A particle in a polyomino of 18 squares

· · A B C D
E F G H I ·
J K L M N ·
O P Q R · ·

A to R are unit squares. Bound the lowest eigenvalue λ of the continuum −∇² in the lettered region, with ψ = 0 on its walls. Then bound the probabilities of some well-occupied squares.

Bounds, including those on probabilities, are rounded outwards (lower ones down, upper ones up). Gaps and the probabilities' ranges come from the printed bounds.

Enlarging the region lowers λ, so the enclosing 6×4 box gives λ ≥ π²(1/36 + 1/16) ≥ 0.8910. Rounding it into a disc of the same area 18 also lowers it (Faber–Krahn), so λ ≥ 2.4048²π/18 ≥ 1.009. Along a wall-to-wall chord of length ℓ, the kinetic energy is at least π²/ℓ² per unit probability. Summed over the axis-parallel chords through a point, 1/ℓ² is 1/25 + 1/16 = 41/400 in G, H, L and M; 1/16 + 1/16 = 1/8 in A, B, Q and R; 1/25 + 1/9 = 34/225 in E, F, I, J, K and N; 1/16 + 1/9 = 25/144 in C, O and P; 1/16 + 1 = 17/16 in D. So λ ≥ 41π²/400 ≥ 1.011.

The inscribed 4×3 rectangle EFGHJKLMOPQR gives λ ≤ 25π²/144 ≤ 1.714. A better trial state mixes the normalized ground states of two rectangles, each extended by zero: u₁ on EFGHJKLMOPQR (4×3, level 1.714) and u₂ on ABCGHILMN (3×3, level 2.194). Where they overlap, (∫uᵢuⱼ, ∫∇uᵢ·∇uⱼ) is (0.268, −0.0453) for u₁u₂. These are rounded to the safe side, and ψ = 5u₁ + 3u₂ has ∫ψ² ≥ 42.04 and ∫|∇ψ|² ≤ 61.237, so λ ≤ 1.457.

Hersch's method gives each shared edge its own number p, and adds p∫ψ² over that edge to the energy on one side and −p∫ψ² on the other, which changes nothing in total. Each square then separates into intervals with these Robin coefficients at their ends (∞ at walls), and λ is at least the lowest square's level. The table gives each interval's two coefficients and its ground state, with rounded constants and coordinates measured within the square, and adds up the exact levels, each rounded down.

square | x ends: ground state | y ends: ground state | level ≥
A | (∞, −0.07): sin(1.52x) | (−1.33, ∞): sinh(1.03(1−y)) | 2.325 − 1.058 = 1.267
B | (0.07, 0.73): cos(0.816x − 0.086) | (−0.79, ∞): sin(0.777(1−y)) | 0.665 + 0.604 = 1.269
C | (−0.73, 2.94): sin(0.192(1−x) + 0.065) | (−0.55, ∞): sin(1.11(1−y)) | 0.036 + 1.234 = 1.270
D | (−2.94, ∞): sinh(2.92(1−x)) | (∞, ∞): sin(πy) | −8.545 + 9.869 = 1.324
E | (∞, −0.95): sin(0.385x) | (−0.59, ∞): sin(1.06(1−y)) | 0.148 + 1.133 = 1.281
F | (0.95, −0.7): sinh(0.620x + 0.78) | (−0.37, ∞): sin(1.29(1−y)) | −0.384 + 1.668 = 1.284
G | (0.7, 0.03): cos(0.774x − 0.74) | (−0.16, 1.33): sin(0.824(1−y) + 0.55) | 0.599 + 0.679 = 1.278
H | (−0.03, 0.78): cos(0.759x + 0.039) | (0.06, 0.79): cos(0.832y − 0.072) | 0.576 + 0.691 = 1.267
I | (−0.78, ∞): sin(0.795(1−x)) | (0.16, 0.55): cos(0.800y − 0.20) | 0.631 + 0.639 = 1.270
J | (∞, −0.95): sin(0.385x) | (0.66, 0.59): cos(1.06y − 0.56) | 0.148 + 1.129 = 1.277
K | (0.95, −0.28): sin(0.573x + 0.54) | (0.68, 0.37): cos(0.973y − 0.61) | 0.328 + 0.947 = 1.275
L | (0.28, 0.24): cos(0.706x − 0.38) | (0.74, 0.16): cos(0.879y − 0.70) | 0.497 + 0.773 = 1.270
M | (−0.24, 1.27): sin(0.731(1−x) + 0.52) | (1.15, −0.06): cos(0.859y − 0.93) | 0.534 + 0.738 = 1.272
N | (−1.27, ∞): sinh(0.925(1−x)) | (∞, −0.16): sin(1.46y) | −0.856 + 2.136 = 1.280
O | (∞, −0.89): sin(0.568x) | (∞, −0.66): sin(0.976y) | 0.322 + 0.953 = 1.275
P | (0.89, −0.22): cos(0.621x − 0.96) | (∞, −0.68): sin(0.949y) | 0.385 + 0.900 = 1.285
Q | (0.22, 0.34): cos(0.729x − 0.29) | (∞, −0.74): sin(0.861y) | 0.531 + 0.740 = 1.271
R | (−0.34, ∞): sin(1.32(1−x)) | (∞, −1.15): sinh(0.681y) | 1.738 − 0.464 = 1.274

Hence λ ≥ 1.267, set by A and H. Subdividing tightens this. Each row below uses the optimal p on its grid for the lower bound, and Rayleigh–Ritz with piecewise biquadratic functions for the upper one. Graded parts grow as 1:3:5:… from both ends.

parts per side | numbers p | functions | lower | upper | gap/upper | time
1 | 26 | 53 | 1.274 | 1.348 | 5.5% | 6 ms
2 equal | 124 | 249 | 1.304 | 1.341 | 2.8% | 20 ms
4 equal | 536 | 1073 | 1.321 | 1.339 | 1.3% | 60 ms
8 equal | 2224 | 4449 | 1.3297 | 1.3370 | 0.55% | 0.4 s
8 graded | 2224 | 4449 | 1.3323 | 1.3364 | 0.31% | 0.3 s
16 graded | 9056 | 18113 | 1.3350 | 1.3363 | 0.097% | 1.3 s

The certificate's 1.267 closes 79% of the gap between the chords' 1.011 and the upper bound 1.3363.

Add a potential ±v where the ground state has probability P. As a trial state it gives λ(±v) ≤ λ ± vP, so with λ ≤ 1.3363, Hersch's lower bounds on λ(+v) and λ(−v) confine P.

place | v | λ(+v) ≥ | λ(−v) ≥ | proved range of P | best trial state
L | 0.2 | 1.3739 | 1.2927 | 18.8% to 21.8% | 20.3%
G | 0.2 | 1.3617 | 1.3054 | 12.7% to 15.5% | 14.0%
H | 0.2 | 1.3602 | 1.3060 | 11.9% to 15.2% | 13.5%
K | 0.2 | 1.3575 | 1.3088 | 10.6% to 13.8% | 12.2%